# Onsager's bound, improved by the squares of the random-phase approximation: two S–H σ bonds and one lone pair of hydrogen sulfide

Hydrogen sulfide (H₂S, SMILES S). Bond lengths in Å: S–H2, S–H3 1.33. We keep 6 electrons in 5 localized RHF/cc-pVDZ orbitals, and freeze the other 12. Filled in the mean field: 1 = p(S), 2 = σ(S–H2), 3 = σ(S–H3). Empty: 4 = σ*(S–H2), 5 = σ*(S–H3). The exchange integrals (pq|pq) listed below are rounded up, to keep the repulsion positive.

H = Σ h_pq E_pq + ½ Σ (pq|rs) (E_pq E_rs − δ_qr E_ps), where E_pq = a†_p↑ a_q↑ + a†_p↓ a_q↓. It is defined by these rounded integrals, in millihartree, with h_pq = h_qp and (pq|rs) = (qp|rs) = (rs|pq). Any others are zero.
h11 = −2377, h22 = −2826, h33 = −2826, h44 = −2021, h55 = −2021, h23 = −169, h24 = −178, h25 = −81, h34 = −81, h35 = −178, h45 = −7
(11|11) = 464, (11|22) = 397, (11|33) = 397, (11|44) = 381, (11|55) = 381, (22|22) = 638, (22|33) = 363, (22|44) = 545, (22|55) = 353, (33|33) = 638, (33|44) = 353, (33|55) = 545, (44|44) = 524, (44|55) = 343, (55|55) = 524
(12|12) = 28, (13|13) = 28, (14|14) = 20, (15|15) = 20, (23|23) = 15, (24|24) = 129, (25|25) = 16, (34|34) = 16, (35|35) = 129, (45|45) = 15
(11|23) = 10, (11|24) = 67, (11|25) = 9, (11|34) = 9, (11|35) = 67, (22|23) = 20, (22|24) = −45, (22|25) = 18, (22|34) = 29, (22|35) = 60, (22|45) = 13, (33|23) = 20, (33|24) = 60, (33|25) = 29, (33|34) = 18, (33|35) = −45, (33|45) = 13, (44|23) = 9, (44|24) = −55, (44|25) = 8, (44|34) = 18, (44|35) = 58, (44|45) = 5, (55|23) = 9, (55|24) = 58, (55|25) = 18, (55|34) = 8, (55|35) = −55, (55|45) = 5
(12|13) = 9, (12|14) = 19, (12|15) = 7, (13|14) = 7, (13|15) = 19, (14|15) = 5, (23|24) = 4, (23|25) = 13, (23|34) = 13, (23|35) = 4, (23|45) = 11, (24|25) = 3, (24|34) = −5, (24|35) = 23, (24|45) = −4, (25|34) = 11, (25|35) = −5, (25|45) = 13, (34|35) = 3, (34|45) = 13, (35|45) = −4

Proved bounds are rounded outwards, the gaps between them come from the printed numbers, and a number after “at most” is rounded up. Means, estimates and other approximate numbers below are rounded one at a time, so a list of them can miss its exact total in the last digit, and one that shows as zero may just be small. The bounds and gains that are used to compare choices come from unrounded coefficients, so a proof with rounded ones can differ from them. Choices that are combined are tuned again together, so their gains do not simply add.

The aim is to bound the lowest energy E of 6 electrons from below, by writing H as nonnegative operators plus a one-electron operator. Write E12 for E_pq with p = 1 and q = 2, n1 = E11, T12 = E12 + E21 and |A|² = A†A.

## The repulsion as a sum of squares

Measure the densities from their mean-field values: δn1 = n1 − 2, δn2 = n2 − 2, δn3 = n3 − 2, δn4 = n4 and δn5 = n5. Let X_pq be δn_p for p = q and T_pq for p < q, and W = ½ Σ (pq|rs) X_pq X_rs, summed over p ≤ q and r ≤ s. Then H − W = Σ h_pq E_pq + J − S. Here J is the mean field's Hartree potential less its Hartree energy, and S = ½ Σ (pr|rq) E_pq is the self-interaction:
J = −8108 + 2516 n1 + 2796 n2 + 2796 n3 + 2558 n4 + 2558 n5 + 100 T23 + 164 T24 + 112 T25 + 112 T34 + 164 T35 + 52 T45
S = 280 n1 + 413 n2 + 413 n3 + 352 n4 + 352 n5 + 19.5 T23 − 27.5 T24 + 21.5 T25 + 21.5 T34 − 27.5 T35 + 10.5 T45

Completing the square in each X in turn (a Cholesky factorization) writes W as a sum of squares of Hermitian operators, whose weights are all positive: δn1 232, δn2 149, δn3 148, δn4 25, δn5 25, T12 14, T13 13, T14 3.5, T15 3.5, T23 5.8, T24 29, T25 2.1, T34 2.0, T35 22, T45 0.62. Dropping W, as Onsager did, leaves
H ≥ −8108 − 141 n1 − 443 n2 − 443 n3 + 185 n4 + 185 n5 − 88.5 T23 + 13.5 T24 + 9.5 T25 + 9.5 T34 + 13.5 T35 + 34.5 T45
A one-electron operator is least when the lowest eigenvectors of its matrix are filled with two electrons each. Its eigenvalues, rounded down, are −532.3, −354.6, −141, 150.5 and 220.2, so E ≥ −8108 − 2·532.3 − 2·354.6 − 2·141 = −10163.8. Here and below, weights and slacks are shown rounded, but the weights' signs and the bounds on the eigenvalues were checked in exact arithmetic.

## A trial state

H is small enough to diagonalize numerically, so we use the ground state and its energy to choose a short trial state, allowing up to seven configurations and 26 determinants in all. For an upper bound, mix these configurations, where |2↑↓20⟩ means a†_1↑ a†_1↓ a†_2↑ a†_3↓ a†_4↑ a†_4↓ acting on the vacuum, and so on:
φ1 = |22200⟩
φ2 = |22002⟩ + |20220⟩
φ3 = |2↑↓↑↓⟩ − |2↑↓↓↑⟩ − |2↓↑↑↓⟩ + |2↓↑↓↑⟩
φ4 = |2↑↓20⟩ − |2↓↑20⟩ + |2↑↓02⟩ − |2↓↑02⟩
φ5 = |02220⟩ + |02202⟩
The determinant |22200⟩ has the energy −2·2377 − 2·2826 − 2·2826 + 464 + 638 + 638 + 4·397 + 4·397 + 4·363 − 2·28 − 2·28 − 2·15 = −9832. By the Slater–Condon rules, the lower triangle of ⟨φi|H + 9832|φj⟩ is
φ1: 0
φ2: 258, 2812
φ3: −68, −4, 5004
φ4: 20, −460, 128, 5728
φ5: 40, 56, 0, −36, 2050
Take ψ = 100 φ1 − 9 φ2 + φ3 − φ4 − 2 φ5. Then ⟨ψ|H + 9832|ψ⟩ = −257888 and ⟨ψ|ψ⟩ = 10178, so E ≤ −9832 − 257888/10178 ≤ −9857.3.

## Where the slack is

Dropping W treats every X as if it could stay at zero. But in |22200⟩ a transition density T_ia, from an orbital i to an emptier orbital a, has ⟨T_ia²⟩ = n_i − n_a, so the loss should be near ½ Σ (n_i − n_a)(ia|ia) = 20 + 20 + 129 + 16 + 16 + 129 = 330. The bounds are in fact about 306.5 apart, of which ⟨W⟩ in ψ is 283.9, and 22.6 is the one-electron operator's mean in ψ above its minimum.

## Squares that nearly vanish on the ground state

The de-excitation E_ia gives zero on the mean-field state, so a square built around it wastes little. With a little T_ia added, w E_ia + c T_ia = (w + c) E_ia + c E_ai has the form of an annihilation operator of the random-phase approximation. For any C = Σ c_pq X_pq and w > 0,
|w E_ia + C|²/w = w E_ai E_ia + ½ (T_ia C + C T_ia) + C²/w + ½ [E_ai − E_ia, C].
The two middle terms come out of W. The commutator is a one-electron operator, by [E_pq, E_rs] = δ_qr E_ps − δ_ps E_rq. The first term has to be paid for by the gap between the two orbitals' levels, which are the coefficients of n_i and n_a in the bound on H above. The operator E_ai E_ia is at most 2, and vanishes if a is empty or i is full, so for any split w = u + v with u, v ≥ 0,
2u (2 − n_i) + 2v n_a − w E_ai E_ia ≥ 0.
Subtracting this from H raises level i by 2u and lowers level a by 2v. For an estimate take C = c T_ia alone. It uses up the term ½ K T_ia² of W, where K = (ia|ia), when c + c²/w = K/2, and its commutator c (n_a − n_i) then gains c for each electron that i has more than a. The levels meet when 2w + 2c reaches their gap Δ, which gives c = KΔ/(2K + 2Δ).

| excitation i → a | K | Δ | c | w | estimated gain |
| --- | --- | --- | --- | --- | --- |
| 1 → 4 | 20 | 326 | 9.4 | 154 | 19 |
| 1 → 5 | 20 | 326 | 9.4 | 154 | 19 |
| 2 → 4 | 129 | 628 | 53.51 | 260 | 107 |
| 2 → 5 | 16 | 628 | 8 | 306 | 16 |
| 3 → 4 | 16 | 628 | 8 | 306 | 16 |
| 3 → 5 | 129 | 628 | 53.51 | 260 | 107 |

Excitations that share an orbital have to share its distance from the Fermi level, so begin with the best set that share none, leaving out any that gains under a tenth as much as the largest. That is 2 → 4 and 3 → 5, for an estimated gain of 214. Once T_ia² is used up, W can stay positive only if its other terms with T_ia go too. So each further X_pq enters C with about (ia|pq)/(1 + 2c/w), less whatever any other squares already take of that coupling. Since all the levels have to fit around one Fermi level, we take w and its split into u and v from a numerical optimization of every coefficient, and then tune them to suit this rule for C.

For 2 → 4 take u = 120 and v = 75:
480 − 240 n2 + 150 n4 − 195 E42E24 ≥ 0
|195 E24 + C24|²/195 ≥ 0, with C24 = 50.6 T24 + 42 δn1 − 32 δn2 + 41 δn3 − 38 δn4 + 40 δn5 + 3 T23 + 2 T25 − 3 T34 + 7.6 T35 − 3 T45
½ [E42 − E24, C24] = −50.6 n2 + 50.6 n4 + 1.5 T23 + 3 T24 + 1.5 T25 + 1.5 T34 + T45

For 3 → 5 take u = 110 and v = 81:
440 − 220 n3 + 162 n5 − 191 E53E35 ≥ 0
|191 E35 + C35|²/191 ≥ 0, with C35 = 50.5 T35 + 42 δn1 + 41 δn2 − 31 δn3 + 40 δn4 − 38 δn5 + 2 T23 + 7.5 T24 − 3 T25 + 2 T34 − 2 T45
½ [E53 − E35, C35] = −50.5 n3 + 50.5 n5 + 1.5 T23 + T25 + T34 + 3.5 T35 + T45

Subtract all these nonnegative operators from H. An exact Cholesky factorization confirms that what remains of W is still a sum of squares. Its terms in the T_ia² are roughly
10 T14² + 10 T15² + 0.48 T24² + 7.9 T25² + 7.9 T34² + 0.35 T35²
Dropping it leaves
H ≥ −9028 − 141 n1 − 152.4 n2 − 172.5 n3 − 15.6 n4 − 27.5 n5 − 91.5 T23 + 10.5 T24 + 7 T25 + 7 T34 + 10 T35 + 32.5 T45
Its eigenvalues, rounded down, are −255.7, −141, −71.1, −54 and 12.6, so E ≥ −9028 − 2·255.7 − 2·141 − 2·71.1 = −9963.6.

The lower bound is at most 106.3 below the upper bound. Evaluating each nonnegative part in ψ shows where that slack lies.

| part | slack |
| --- | --- |
| the bound on E42E24 | 3.5 |
| the square for 2 → 4 | 8.7 |
| the bound on E53E35 | 3.4 |
| the square for 3 → 5 | 9.0 |
| what remains of W | 73.7 |
| the one-electron part | 8.0 |

## What to add next

- A square for another excitation takes its exchange integral out of W, but competes for the same gaps.
- The bound on E_ai E_ia is loose when both electrons have moved from i to a. Squares of pair operators can put that slack to use. A plain square leaves a loss of K − 2c = K²/(K + Δ), which is roughly twice the pair's true correlation energy, so they should win back about half of that.
- Any sum q of the δn is an integer, so q(q + 1) ≥ 0 and q(q − 1) ≥ 0. Subtracting a multiple of the first spends some of W to lower those orbitals' levels, and of the second to raise them, which can leave more room for u and v.
- A leftover term in T_ia lets the one-electron part mix i and a without paying any repulsion. Centring the squares on another density adds that density's potential, which can cancel the term.

With every coefficient optimized numerically, the inequalities used so far would give about −9960.5. The table has a selection of candidates. The last column is how much each candidate would add to that, optimized in the same way (computed, not proved).

| candidate | evidence | gain |
| --- | --- | --- |
| a square for 1 → 4 | what remains of W's T14² term is 19 in ψ, and level 4 is now 125 above level 1 | 20.1 |
| a square for 1 → 5 | what remains of W's T15² term is 19 in ψ, and level 5 is now 114 above level 1 | 20.1 |
| a square for 2 → 5 | what remains of W's T25² term is 16 in ψ, and level 5 is now 125 above level 2 | 9.8 |
| a square for 3 → 4 | what remains of W's T34² term is 16 in ψ, and level 4 is now 157 above level 3 | 9.8 |
| pair squares for 2 → 4 | ½ K²/(K + Δ) ≈ 11.0 | 10.3 |
| pair squares for 3 → 5 | ½ K²/(K + Δ) ≈ 11.0 | 10.3 |
| a downward shift of level 1 | now at −141 | 0.0 |
| an upward shift of levels 3 and 5 | now at −173 and −28 | 0.0 |
| new centres | T24 has the coefficient 11, and level 4 is now 137 above level 2 | 2.5 |

Go through the best candidates in order of gain, keeping each that still adds enough to those already kept, up to three now and two more in a second and last round. What counts as enough is set afresh in each round, from its best gain and the distance to the upper bound. Take a square for 1 → 4, a square for 1 → 5 and pair squares for 2 → 4, for a bound of about −9914.4.

After that the others would add: a square for 2 → 5, 10.4; a square for 3 → 4, 9.8; pair squares for 3 → 5, 10.0; a downward shift of level 1, 0.8; an upward shift of levels 3 and 5, 0.0; new centres, 0.8.

Take a square for 2 → 5 and pair squares for 3 → 5 as well, for a bound of about −9894.1.

## The improved proof

Start again from Onsager's form of H, with new weights and with operators D in place of the C. The weights are found as before, and the D follow the same rule as the C. With that rule and the rounding, the proof can fall short of the optimized bound.

With the pair operator P_p = a_p↓ a_p↑, the bound on E_ai E_ia still holds after subtracting 2u |P_i†|² + 2v |P_a|². Put in their place 2u |P_i† + t P_a†|² + 2v |P_a + t P_i|², which nearly vanish if −t is near the amplitude for moving the pair from i to a. Since 2 (P_a†P_i + P_i†P_a) = T_ia² − 2 E_ai E_ia + n_a − n_i, 2|P_i|² ≤ n_i and 2|P_a†|² ≤ 2 − n_a, that gives
2u (2 − n_i) + 2v n_a + ½ s (T_ia² + n_a − n_i) + u t² (2 − n_a) + v t² n_i − w E_ai E_ia ≥ 0,
where s = 2 (u + v) t and w = u + v + s. We round u t² and v t² up.

For 2 → 4 take u = 170, v = 0 and s = 47, so that t ≈ 0.14:
686.6 − 363.5 n2 + 20.2 n4 + 23.5 T24² − 217 E42E24 ≥ 0
|217 E24 + D24|²/217 ≥ 0, with D24 = 34.9 T24 + 48 δn1 − 37 δn2 + 47 δn3 − 45 δn4 + 46 δn5 + 3 T23 + 2.2 T25 − 4 T34 + 8.5 T35 − 3 T45
½ [E42 − E24, D24] = −34.9 n2 + 34.9 n4 + 2 T23 + 4 T24 + 1.5 T25 + 1.5 T34 + 1.1 T45

For 3 → 5 take u = 180, v = 0 and s = 48, so that t ≈ 0.13:
726.4 − 384 n3 + 20.8 n5 + 24 T35² − 228 E53E35 ≥ 0
|228 E35 + D35|²/228 ≥ 0, with D35 = 34.7 T35 + 49 δn1 + 49 δn2 − 37 δn3 + 47 δn4 − 45 δn5 + 3 T23 + 9 T24 − 3.6 T25 + 3 T34 − 3 T45
½ [E53 − E35, D35] = −34.7 n3 + 34.7 n5 + 1.8 T23 + 1.5 T25 + 1.5 T34 + 4 T35 + 1.5 T45

For 1 → 4 take u = 56 and v = 0:
224 − 112 n1 − 56 E41E14 ≥ 0
|56 E14 + D14|²/56 ≥ 0, with D14 = 8.5 T14 + 14 T12 + 5 T13 + 2 T15
½ [E41 − E14, D14] = −8.5 n1 + 8.5 n4 + 7 T24 + 2.5 T34 + T45

For 1 → 5 take u = 49 and v = 0:
196 − 98 n1 − 49 E51E15 ≥ 0
|49 E15 + D15|²/49 ≥ 0, with D15 = 8.4 T15 + 4 T12 + 14 T13 + 1.8 T14
½ [E51 − E15, D15] = −8.4 n1 + 8.4 n5 + 2 T25 + 7 T35 + 0.9 T45

For 2 → 5 take u = 22 and v = 0:
88 − 44 n2 − 22 E52E25 ≥ 0
|22 E25 + D25|²/22 ≥ 0, with D25 = 6.1 T25 + 6 δn1 + 13 δn2 + 17 δn3 + 7 δn4 + 10 δn5 + 8 T23 + 0.2 T24 + 7 T34 − 0.3 T35 + 8 T45
½ [E52 − E25, D25] = −6.1 n2 + 6.1 n5 + 0.15 T23 − 4 T24 + 1.5 T25 + 4 T35 + 0.1 T45

Subtract all these nonnegative operators from H. An exact Cholesky factorization confirms that what remains of W is still a sum of squares. Its terms in the T_ia² are roughly
0.14 T14² + 0.089 T15² + 0.13 T24² + 0.13 T25² + 5.7 T34² + 0.18 T35²
Dropping it leaves
H ≥ −10029 + 85.9 n1 + 5.5 n2 − 24.3 n3 + 121.4 n4 + 115 n5 − 92.45 T23 + 6.5 T24 + 3 T25 + 4 T34 − 1.5 T35 + 29.9 T45
Its eigenvalues, rounded down, are −103.3, 83.8, 85.9, 88.3 and 148.6, so E ≥ −10029 − 2·103.3 + 2·83.8 + 2·85.9 = −9896.2.

The lower bound is at most 38.9 below the upper bound. Evaluating each nonnegative part in ψ shows where that slack lies.

| part | slack |
| --- | --- |
| the bound on E42E24 | 1.1 |
| the square for 2 → 4 | 1.8 |
| the bound on E53E35 | 0.9 |
| the square for 3 → 5 | 1.6 |
| the bound on E41E14 | 0.1 |
| the square for 1 → 4 | 2.1 |
| the bound on E51E15 | 0.1 |
| the square for 1 → 5 | 2.4 |
| the bound on E52E25 | 0.7 |
| the square for 2 → 5 | 7.5 |
| what remains of W | 15.5 |
| the one-electron part | 5.0 |
| rounding of the total and of the rows above | 0.1 |

## Result

So −9896.2 ≤ E ≤ −9857.3 is proved for this Hamiltonian. The window is 38.9 millihartree wide, against the 25.3 by which the upper bound lies below the mean-field determinant. Diagonalizing in floating point gives E ≈ −9858.0, which isn't part of the proof.

# The same method for two S–H σ bonds and one lone pair of hydrogen sulfide with its S–H2 and S–H3 bonds stretched to 1.90 Å

Hydrogen sulfide (H₂S, SMILES S), with its S–H2 and S–H3 bonds stretched from 1.33 to 1.90 Å. We keep 6 electrons in 5 localized RHF/cc-pVDZ orbitals, and freeze the other 12. Filled in the mean field: 1 = p(S), 2 = σ(S–H2), 3 = σ(S–H3). Empty: 4 = σ*(S–H2), 5 = σ*(S–H3). The exchange integrals (pq|pq) listed below are rounded up, to keep the repulsion positive.

H = Σ h_pq E_pq + ½ Σ (pq|rs) (E_pq E_rs − δ_qr E_ps), where E_pq = a†_p↑ a_q↑ + a†_p↓ a_q↓. It is defined by these rounded integrals, in millihartree, with h_pq = h_qp and (pq|rs) = (qp|rs) = (rs|pq). Any others are zero.
h11 = −2201, h22 = −2216, h33 = −2216, h44 = −1893, h55 = −1893, h23 = −61, h24 = −251, h25 = −27, h34 = −27, h35 = −251, h45 = −12
(11|11) = 471, (11|22) = 345, (11|33) = 345, (11|44) = 340, (11|55) = 340, (22|22) = 475, (22|33) = 290, (22|44) = 454, (22|55) = 285, (33|33) = 475, (33|44) = 285, (33|55) = 454, (44|44) = 474, (44|55) = 282, (55|55) = 474
(12|12) = 18, (13|13) = 18, (14|14) = 16, (15|15) = 16, (23|23) = 11, (24|24) = 144, (25|25) = 10, (34|34) = 10, (35|35) = 144, (45|45) = 10
(11|23) = 5, (11|24) = 90, (11|25) = 2, (11|34) = 2, (11|35) = 90, (11|45) = −2, (22|23) = 8, (22|24) = −33, (22|25) = 5, (22|34) = 11, (22|35) = 64, (22|45) = 5, (33|23) = 8, (33|24) = 64, (33|25) = 11, (33|34) = 5, (33|35) = −33, (33|45) = 5, (44|23) = 4, (44|24) = −56, (44|25) = 2, (44|34) = 9, (44|35) = 65, (44|45) = 2, (55|23) = 4, (55|24) = 65, (55|25) = 9, (55|34) = 2, (55|35) = −56, (55|45) = 2
(12|13) = 3, (12|14) = 15, (12|15) = 2, (13|14) = 2, (13|15) = 15, (14|15) = 1, (23|24) = 3, (23|25) = 9, (23|34) = 9, (23|35) = 3, (23|45) = 8, (24|25) = 2, (24|34) = −4, (24|35) = 32, (24|45) = −2, (25|34) = 8, (25|35) = −4, (25|45) = 9, (34|35) = 2, (34|45) = 9, (35|45) = −2

The aim is to bound the lowest energy E of 6 electrons from below, by writing H as nonnegative operators plus a one-electron operator.

## The repulsion as a sum of squares

Measure the densities from their mean-field values: δn1 = n1 − 2, δn2 = n2 − 2, δn3 = n3 − 2, δn4 = n4 and δn5 = n5. Then H − W = Σ h_pq E_pq + J − S.
J = −6762 + 2322 n1 + 2220 n2 + 2220 n3 + 2158 n4 + 2158 n5 + 42 T23 + 242 T24 + 36 T25 + 36 T34 + 242 T35 + 16 T45
S = 269.5 n1 + 329 n2 + 329 n3 + 327 n4 + 327 n5 + 5.5 T23 − 28 T24 + 8.5 T25 + 8.5 T34 − 28 T35 + 4.5 T45

Completing the square in each X in turn (a Cholesky factorization) writes W as a sum of squares of Hermitian operators, whose weights are all positive: δn1 236, δn2 111, δn3 108, δn4 20, δn5 20, T12 9.0, T13 8.8, T14 1.7, T15 1.7, T23 5.1, T24 29, T25 1.2, T34 1.1, T35 23, T45 0.19. Dropping W, as Onsager did, leaves
H ≥ −6762 − 148.5 n1 − 325 n2 − 325 n3 − 62 n4 − 62 n5 − 24.5 T23 + 19 T24 + 0.5 T25 + 0.5 T34 + 19 T35 − 0.5 T45
Its eigenvalues, rounded down, are −350.9, −302, −148.5, −61.2 and −60.1, so E ≥ −6762 − 2·350.9 − 2·302 − 2·148.5 = −8364.8.

## A trial state

H is small enough to diagonalize numerically, so we use the ground state and its energy to choose a short trial state, allowing up to seven configurations and 26 determinants in all. For an upper bound, mix these configurations, where |2↑↓20⟩ means a†_1↑ a†_1↓ a†_2↑ a†_3↓ a†_4↑ a†_4↓ acting on the vacuum, and so on:
φ1 = |22200⟩
φ2 = |22002⟩ + |20220⟩
φ3 = |20022⟩
φ4 = |2↑↓↑↓⟩ − |2↑↓↓↑⟩ − |2↓↑↑↓⟩ + |2↓↑↓↑⟩
φ5 = |2↑↓20⟩ − |2↓↑20⟩ + |2↑↓02⟩ − |2↓↑02⟩
φ6 = |02220⟩ + |02202⟩
The determinant |22200⟩ has the energy −2·2201 − 2·2216 − 2·2216 + 471 + 475 + 475 + 4·345 + 4·345 + 4·290 − 2·18 − 2·18 − 2·11 = −8019. By the Slater–Condon rules, the lower triangle of ⟨φi|H + 8019|φj⟩ is
φ1: 0
φ2: 288, 1222
φ3: 0, 288, 1228
φ4: −80, −64, −80, 1836
φ5: 16, −136, −16, −56, 2604
φ6: 32, 36, 0, 0, −12, 1178
Take ψ = 100 φ1 − 22 φ2 + 5 φ3 + 3 φ4 − 2 φ5 − 2 φ6. Then ⟨ψ|H + 8019|ψ⟩ = −745816 and ⟨ψ|ψ⟩ = 11053, so E ≤ −8019 − 745816/11053 ≤ −8086.4.

## Where the slack is

Dropping W treats every X as if it could stay at zero. But in |22200⟩ a transition density T_ia, from an orbital i to an emptier orbital a, has ⟨T_ia²⟩ = n_i − n_a, so the loss should be near ½ Σ (n_i − n_a)(ia|ia) = 16 + 16 + 144 + 10 + 10 + 144 = 340. The bounds are in fact about 278.4 apart, of which ⟨W⟩ in ψ is 222.3, and 56.1 is the one-electron operator's mean in ψ above its minimum.

## Squares that nearly vanish on the ground state

| excitation i → a | K | Δ | c | w | estimated gain |
| --- | --- | --- | --- | --- | --- |
| 1 → 4 | 16 | 86.5 | 7 | 36 | 14 |
| 1 → 5 | 16 | 86.5 | 7 | 36 | 14 |
| 2 → 4 | 144 | 263 | 46.5 | 85 | 93 |
| 2 → 5 | 10 | 263 | 5 | 127 | 10 |
| 3 → 4 | 10 | 263 | 5 | 127 | 10 |
| 3 → 5 | 144 | 263 | 46.5 | 85 | 93 |

Excitations that share an orbital have to share its distance from the Fermi level, so begin with the best set that share none, leaving out any that gains under a tenth as much as the largest. That is 2 → 4 and 3 → 5, for an estimated gain of 186. Once T_ia² is used up, W can stay positive only if its other terms with T_ia go too. So each further X_pq enters C with about (ia|pq)/(1 + 2c/w), less whatever any other squares already take of that coupling.

For 2 → 4 take u = 52 and v = 11:
208 − 104 n2 + 22 n4 − 63 E42E24 ≥ 0
|63 E24 + C24|²/63 ≥ 0, with C24 = 42.3 T24 + 35 δn1 − 17 δn2 + 29 δn3 − 27 δn4 + 30 δn5 + T23 + T25 − 2 T34 + 6.8 T35 − T45
½ [E42 − E24, C24] = −42.3 n2 + 42.3 n4 + T23 + 5 T24 + 0.5 T25 + 0.5 T34 + 0.5 T45

For 3 → 5 take u = 52 and v = 11:
208 − 104 n3 + 22 n5 − 63 E53E35 ≥ 0
|63 E35 + C35|²/63 ≥ 0, with C35 = 42.3 T35 + 35 δn1 + 29 δn2 − 17 δn3 + 30 δn4 − 27 δn5 + T23 + 6.8 T24 − 2 T25 + T34 − T45
½ [E53 − E35, C35] = −42.3 n3 + 42.3 n5 + T23 + 0.5 T25 + 0.5 T34 + 5 T35 + 0.5 T45

Subtract all these nonnegative operators from H. An exact Cholesky factorization confirms that what remains of W is still a sum of squares. Its terms in the T_ia² are roughly
8.0 T14² + 8.0 T15² + 0.56 T24² + 4.9 T25² + 4.9 T34² + 0.56 T35²
Dropping it leaves
H ≥ −7178 − 148.5 n1 − 178.7 n2 − 178.7 n3 − 126.3 n4 − 126.3 n5 − 26.5 T23 + 14 T24 − 0.5 T25 − 0.5 T34 + 14 T35 − 1.5 T45
Its eigenvalues, rounded down, are −207.5, −158.5, −148.5, −125.6 and −118.6, so E ≥ −7178 − 2·207.5 − 2·158.5 − 2·148.5 = −8207.

The lower bound is at most 120.6 below the upper bound.

| part | slack |
| --- | --- |
| the bound on E42E24 | 6.3 |
| the square for 2 → 4 | 11.6 |
| the bound on E53E35 | 6.3 |
| the square for 3 → 5 | 11.6 |
| what remains of W | 58.2 |
| the one-electron part | 26.5 |
| rounding of the total and of the rows above | 0.1 |

## What to add next

With every coefficient optimized numerically, the inequalities used so far would give about −8203.3. The table has a selection of candidates. The last column is how much each candidate would add to that, optimized in the same way (computed, not proved).

| candidate | evidence | gain |
| --- | --- | --- |
| a square for 1 → 4 | what remains of W's T14² term is 15 in ψ, and level 4 is now 22 above level 1 | 15.2 |
| a square for 1 → 5 | what remains of W's T15² term is 15 in ψ, and level 5 is now 22 above level 1 | 15.2 |
| a square for 2 → 5 | what remains of W's T25² term is 9 in ψ, and level 5 is now 52 above level 2 | 4.4 |
| a square for 3 → 4 | what remains of W's T34² term is 9 in ψ, and level 4 is now 52 above level 3 | 4.4 |
| pair squares for 2 → 4 | ½ K²/(K + Δ) ≈ 25.5 | 15.4 |
| pair squares for 3 → 5 | ½ K²/(K + Δ) ≈ 25.5 | 15.4 |
| a downward shift of level 1 | now at −149 | 0.0 |
| an upward shift of levels 2 and 4 | now at −179 and −126 | 0.0 |
| new centres | T24 has the coefficient 14, and level 4 is now 52 above level 2 | 22.5 |

Take new centres, pair squares for 2 → 4 and pair squares for 3 → 5, for a bound of about −8153.1.

After that the others would add: a square for 1 → 4, 11.2; a square for 1 → 5, 11.2; a square for 2 → 5, 3.9; a square for 3 → 4, 3.9; a downward shift of level 1, 0.0; an upward shift of levels 2 and 4, 0.0.

Take a square for 1 → 4 and a square for 1 → 5 as well, for a bound of about −8134.1.

## The improved proof

Start again from Onsager's form of H, with new weights and with operators D in place of the C.

For 2 → 4 take u = 65, v = 0 and s = 34, so that t ≈ 0.26:
269 − 147 n2 + 12.5 n4 + 17 T24² − 99 E42E24 ≥ 0
|99 E24 + D24|²/99 ≥ 0, with D24 = 38.8 T24 + 45.7 δn1 − 22.4 δn2 + 38.1 δn3 − 35.4 δn4 + 40 δn5 + 1.5 T23 + 1.4 T25 − 2.4 T34 + 8.9 T35 − T45
½ [E42 − E24, D24] = −38.8 n2 + 38.8 n4 + 1.2 T23 + 6.5 T24 + 0.5 T25 + 0.75 T34 + 0.7 T45

For 3 → 5 take u = 65, v = 0 and s = 35, so that t ≈ 0.27:
269.6 − 147.5 n3 + 12.7 n5 + 17.5 T35² − 100 E53E35 ≥ 0
|100 E35 + D35|²/100 ≥ 0, with D35 = 38.6 T35 + 46.1 δn1 + 38.4 δn2 − 22.5 δn3 + 40.2 δn4 − 35.6 δn5 + 1.5 T23 + 9 T24 − 2.4 T25 + 1.4 T34 − T45
½ [E53 − E35, D35] = −38.6 n3 + 38.6 n5 + 1.2 T23 + 0.75 T25 + 0.5 T34 + 6.55 T35 + 0.7 T45

For 1 → 4 take u = 10 and v = 0:
40 − 20 n1 − 10 E41E14 ≥ 0
|10 E14 + D14|²/10 ≥ 0, with D14 = 5.2 T14 + 7.3 T12 + 0.8 T13 + 0.3 T15
½ [E41 − E14, D14] = −5.2 n1 + 5.2 n4 + 3.65 T24 + 0.4 T34 + 0.15 T45

For 1 → 5 take u = 9 and v = 0:
36 − 18 n1 − 9 E51E15 ≥ 0
|9 E15 + D15|²/9 ≥ 0, with D15 = 5 T15 + 0.8 T12 + 7 T13 + 0.2 T14
½ [E51 − E15, D15] = −5 n1 + 5 n5 + 0.4 T25 + 3.5 T35 + 0.1 T45

To recentre, replace each X by X − x in the D and in what remains of W, and each E_ia in its square by E_ia − x_ia/2. These squares stay nonnegative, and the commutators don't change. The x are tuned numerically along with the weights, and x_ia tends to have the opposite sign to the leftover coefficient of T_ia:
−0.12 for δn1, −0.14 for δn2, −0.14 for δn3, 0.2 for δn4, 0.2 for δn5, 0.3 for T23, 0.02 for T24, −0.14 for T25, −0.14 for T34, 0.02 for T35, 0.2 for T45
The old squares minus the new ones is linear in the X, and joins the one-electron part. It is Σ (pq|rs) x_pq (X_rs − ½ x_rs) + ½ Σ (w − 2s) x_ia (T_ia − ½ x_ia). That comes to
19.6505 − 12.98 n1 + 1.08 n2 + 1.08 n3 + 7.18 n4 + 7.18 n5 + 1.26 T23 − 8.73 T24 + 1.66 T25 + 1.66 T34 − 8.74 T35 + 1.44 T45

Subtract all these nonnegative operators from H. An exact Cholesky factorization confirms that what remains of W is still a sum of squares. Its terms in the T_ia² are roughly
0.092 T14² + 0.21 T15² + 0.18 T24² + 4.9 T25² + 4.9 T34² + 0.20 T35²
Dropping it leaves
H ≥ −7356.9495 − 113.28 n1 − 138.12 n2 − 137.82 n3 − 111.32 n4 − 111.12 n5 − 25.64 T23 + 0.12 T24 + 0.51 T25 + 0.51 T34 + 0.21 T35 − 0.71 T45
Its eigenvalues, rounded down, are −163.7, −113.3, −112.5, −112 and −110.5, so E ≥ −7356.9495 − 2·163.7 − 2·113.3 − 2·112.5 = −8135.9495.

The lower bound is at most 49.6 below the upper bound.

| part | slack |
| --- | --- |
| the bound on E42E24 | 0.8 |
| the square for 2 → 4 | 2.2 |
| the bound on E53E35 | 0.9 |
| the square for 3 → 5 | 2.1 |
| the bound on E41E14 | 0.0 |
| the square for 1 → 4 | 5.2 |
| the bound on E51E15 | 0.0 |
| the square for 1 → 5 | 5.4 |
| what remains of W | 27.8 |
| the one-electron part | 4.9 |
| rounding of the total and of the rows above | 0.3 |

## Result

So, rounding outwards, −8136.0 ≤ E ≤ −8086.4 is proved for this Hamiltonian. The window is 49.6 millihartree wide, against the 67.4 by which the upper bound lies below the mean-field determinant. Diagonalizing in floating point gives E ≈ −8087.0, which isn't part of the proof.